Ground-state phase diagram of the 3-state Potts model on the ABC-stacked kagome lattice

The infinite ABC-stacked kagome lattice has sites (3,0,0), (1,1,0), (0,1,1), repeated with periods (2,0,1), (0,2,−1) and (−2,2,1), with metric R² = x² + xy + y² + 4z². Each site has one of 3 colours s, and H = Σ J δ(sᵢ, sⱼ), counting each pair once, with couplings labelled by symmetry class.

class | R² | example | pairs per site
1 | 3 | (3,0,0) to (1,1,0) | 2
2 | 5 | (1,1,0) to (0,1,1) | 2
3 | 8 | (−2,1,0) to (0,1,1) | 2

Bound the ground-state energy per site, E₀, for all real J₁, J₂ and J₃.

With spatial averages P = ⟨δ(sᵢ, sⱼ)⟩, the energy per site is E = 2J₁P₁ + 2J₂P₂ + 2J₃P₃. An inequality that holds in every state of a small cluster can be averaged over all the cluster's symmetry images. That makes it a linear constraint on these moments in any configuration, periodic or not. Below, a, b, c, … are the values on a cluster's sites, in order, and brackets give the classes of their pairs.

On the right triangle a (2,−1,0), b (1,1,0), c (0,1,1) [ab in class 1; bc in 2; ac in 3], weights 1, −1, 1 give ⟨Σ N²⟩ = 3 − 2P₁ − 2P₂ + 2P₃ ≥ 1, or L₁ = 1 − P₁ − P₂ + P₃ ≥ 0. Here N is the total weight of the sites of one colour, and 3 integers with a given sum have the least Σ N² when as equal as possible.
On the sites of L₁, weights −1, 1, 1 give ⟨Σ N²⟩ = 3 − 2P₁ + 2P₂ − 2P₃ ≥ 1, or L₂ = 1 − P₁ + P₂ − P₃ ≥ 0.
On the triangle a (1,1,0), b (0,1,1), c (1,2,1) [bc in 1; ab, ac in 2], weights −1, 1, 1 give ⟨Σ N²⟩ = 3 + 2P₁ − 4P₂ ≥ 1, or L₃ = 1 + P₁ − 2P₂ ≥ 0.
On the sites of L₁, weights 1, 1, −1 give ⟨Σ N²⟩ = 3 + 2P₁ − 2P₂ − 2P₃ ≥ 1, or L₄ = 1 + P₁ − P₂ − P₃ ≥ 0.
On the rectangle a (2,−1,0), b (1,1,0), c (1,−1,1), d (0,1,1) [ab, cd in 1; ac, bd in 2; ad, bc in 3], unit weights give ⟨Σ N²⟩ = 4 + 4P₁ + 4P₂ + 4P₃ ≥ 4+1+1, or L₅ = −1 + 2P₁ + 2P₂ + 2P₃ ≥ 0.
On a (1,−2,0), b (−1,−1,0), c (2,−1,0), d (−2,1,0), e (1,1,0), f (−1,2,0), g (1,−1,1), k (−1,0,1), l (0,1,1), with [ab] for δ(a, b), add these lines, whose means follow the arrows:
  2([ac] + [bd] + [ef]) + [ab] + [ce] + [df] + [gk] + [gl] + [kl] → 12P₁
  −2([ag] + [bk] + [cg] + [dk] + [el] + [fl]) → −12P₂
  −([ak] + [bg] + [cl] + [dl] + [eg] + [fk]) → −6P₃
Over 3⁹ states the least sum is −8, so L₆ = 4 + 6P₁ − 6P₂ − 3P₃ ≥ 0.
On a (0,−1,−1), b (1,0,−1), c (−1,1,−1), d (1,−2,0), e (−1,−1,0), f (2,−1,0), g (−2,1,0), k (1,1,0), l (−1,2,0), m (1,−1,1), o (−1,0,1), p (0,1,1), add:
  2([ab] + [ac] + [bc] + [de] + [df] + [eg] + [fk] + [gl] + [kl] + [mo] + [mp] + [op]) → 24P₁
  2([ad] + [ae] + [bf] + [bk] + [cg] + [cl] + [dm] + [eo] + [fm] + [go] + [kp] + [lp]) → 24P₂
  [af] + [ag] + [bd] + [bl] + [ce] + [ck] + [do] + [em] + [fp] + [gp] + [km] + [lo] → 12P₃
Over 3¹² states the least sum is 8, so L₇ = −2 + 6P₁ + 6P₂ + 3P₃ ≥ 0.
On the sites of L₇, add:
  6([ab] + [ac] + [bc] + [mo] + [mp] + [op]) + 5([de] + [df] + [eg] + [fk] + [gl] + [kl]) → 66P₁
  7([ad] + [ae] + [bf] + [bk] + [cg] + [cl] + [dm] + [eo] + [fm] + [go] + [kp] + [lp]) → 84P₂
  3([af] + [ag] + [bd] + [bl] + [ce] + [ck] + [do] + [em] + [fp] + [gp] + [km] + [lo]) → 36P₃
Over 3¹² states the least sum is 24, so L₈ = −4 + 11P₁ + 14P₂ + 6P₃ ≥ 0.

These, with the obvious P₁ ≥ 0, P₂ ≥ 0 and P₃ ≥ 0, enclose a polytope with 13 vertices. As E is linear, its least value at a vertex bounds E₀ from below.

vertex | k with Lₖ = 0 | P₁ | P₂ | P₃ | E
I | 1, 2, 3, 4 | 1 | 1 | 1 | 2J₁ + 2J₂ + 2J₃
II | 2, 4 | 0 | 0 | 1 | 2J₃
III | 1, 2 | 1 | 0 | 0 | 2J₁
IV | 3, 4, 6 | 1/3 | 2/3 | 2/3 | (2J₁ + 4J₂ + 4J₃)/3
V | 1, 3 | 1/3 | 2/3 | 0 | (2J₁ + 4J₂)/3
VI | 3, 5 | 0 | 1/2 | 0 | J₂
VII | 4, 6 | 0 | 1/3 | 2/3 | (2J₂ + 4J₃)/3
VIII | 7, 8 | 0 | 0 | 2/3 | 4J₃/3
IX | 3, 6 | 0 | 1/2 | 1/3 | (3J₂ + 2J₃)/3
X | 5 | 1/2 | 0 | 0 | J₁
XI | 5, 8 | 1/5 | 0 | 3/10 | (2J₁ + 3J₃)/5
XII | 5, 7, 8 | 1/9 | 1/18 | 1/3 | (2J₁ + J₂ + 6J₃)/9
XIII | 5, 7 | 0 | 1/6 | 1/3 | (J₂ + 2J₃)/3

Periodic structures realize these:
I: colour 1 everywhere.
II: colour 1 at (0,1,1); colour 2 at (1,0,2); otherwise colour 3, with periods (2,0,1), (0,2,−1), (−2,2,1) (3-site cell).
III: colour 1 where z ≡ 0 mod 2; otherwise colour 2 (6-site cell).
IV: colour 1 where y ≡ 1 mod 4; otherwise colour 2 (6-site cell).
V: colour 1 where x + z ≡ 0 mod 2; otherwise colour 2 (6-site cell).
VI: colour 1 at (1,1,0), (1,2,1); colour 2 at (0,3,0), (1,1,3); otherwise colour 3, with periods (2,2,0), (−2,4,0), (0,2,2) (6-site cell).
VII: colour 1 where y ≡ 0, 2 mod 4; colour 2 for 1; otherwise colour 3 (6-site cell).
VIII: colour 1 where x + 2z ≡ 1 mod 4; colour 2 for 0, 2; otherwise colour 3 (6-site cell).
IX: colour 1 where y + 4z ≡ 0, 2, 5 mod 8; colour 2 for 1, 4, 6; otherwise colour 3 (12-site cell).
X: colour 1 at (1,1,0), (−1,0,1), (−1,3,1), (1,0,2), (0,3,3), (0,1,4); colour 2 at (1,0,−1), (2,1,−1), (3,−2,1), (1,−1,1), (0,1,1), (3,1,1), (1,2,1), (2,3,1), (1,1,3); otherwise colour 3, with periods (4,0,2), (0,4,−2), (−4,4,2) (24-site cell).

No structure was found for XI, XII or XIII, so the bounds do not meet everywhere. At J₁ = 4, J₂ = 3, J₃ = 2, for example, XIII and VIII give 7/3 ≤ E₀ ≤ 8/3, a gap of 2.2% of the range of the realized vertices' energies, 8/3 to 18. A structure found away from the vertices narrows this gap. A realized vertex is a ground state wherever no adjacent vertex (in brackets) is lower, for example:
IV: 2J₁ + J₂ + J₃ ≥ 0 (I), J₁ + J₂ ≤ 0 (VII), 2J₁ + J₂ + 2J₃ ≤ 0 (IX).
V: 2J₁ + J₂ + 3J₃ ≥ 0 (I), J₁ ≥ J₂ (III), 2J₁ + J₂ ≤ 0 (VI).
VI: 2J₁ + J₂ ≥ 0 (V), J₃ ≥ 0 (IX), J₁ ≥ J₂ (X), J₃ ≥ J₂ (XIII).
VII: J₃ ≥ J₂ (II), J₁ + J₂ ≥ 0 (IV), J₂ ≥ 2J₃ (IX).
VIII: J₃ ≥ 0 (II), 6J₁ ≥ 11J₃ (XI), 2J₁ + J₂ ≥ 6J₃ (XII), J₂ ≥ 2J₃ (XIII).
IX: 2J₁ + J₂ + 2J₃ ≥ 0 (IV), J₃ ≤ 0 (VI), 2J₃ ≥ J₂ (VII).
X: J₁ ≥ 0 (III), J₂ ≥ J₁ (VI), J₃ ≥ J₁ (XI).

The last table starts from the box in which each moment has its own range, and admits the Lₖ by cluster size. It counts the region's vertices and those that a structure realizes. The searches whose results were kept took 0.9 s.

inequalities | vertices | realized | relative volume
none | 8 | 3 | 2.45
up to 3 sites | 7 | 5 | 1.06
up to 4 sites | 8 | 6 | 1.01
up to 9 sites | 10 | 9 | 1.002
up to 12 sites | 13 | 10 | 1.000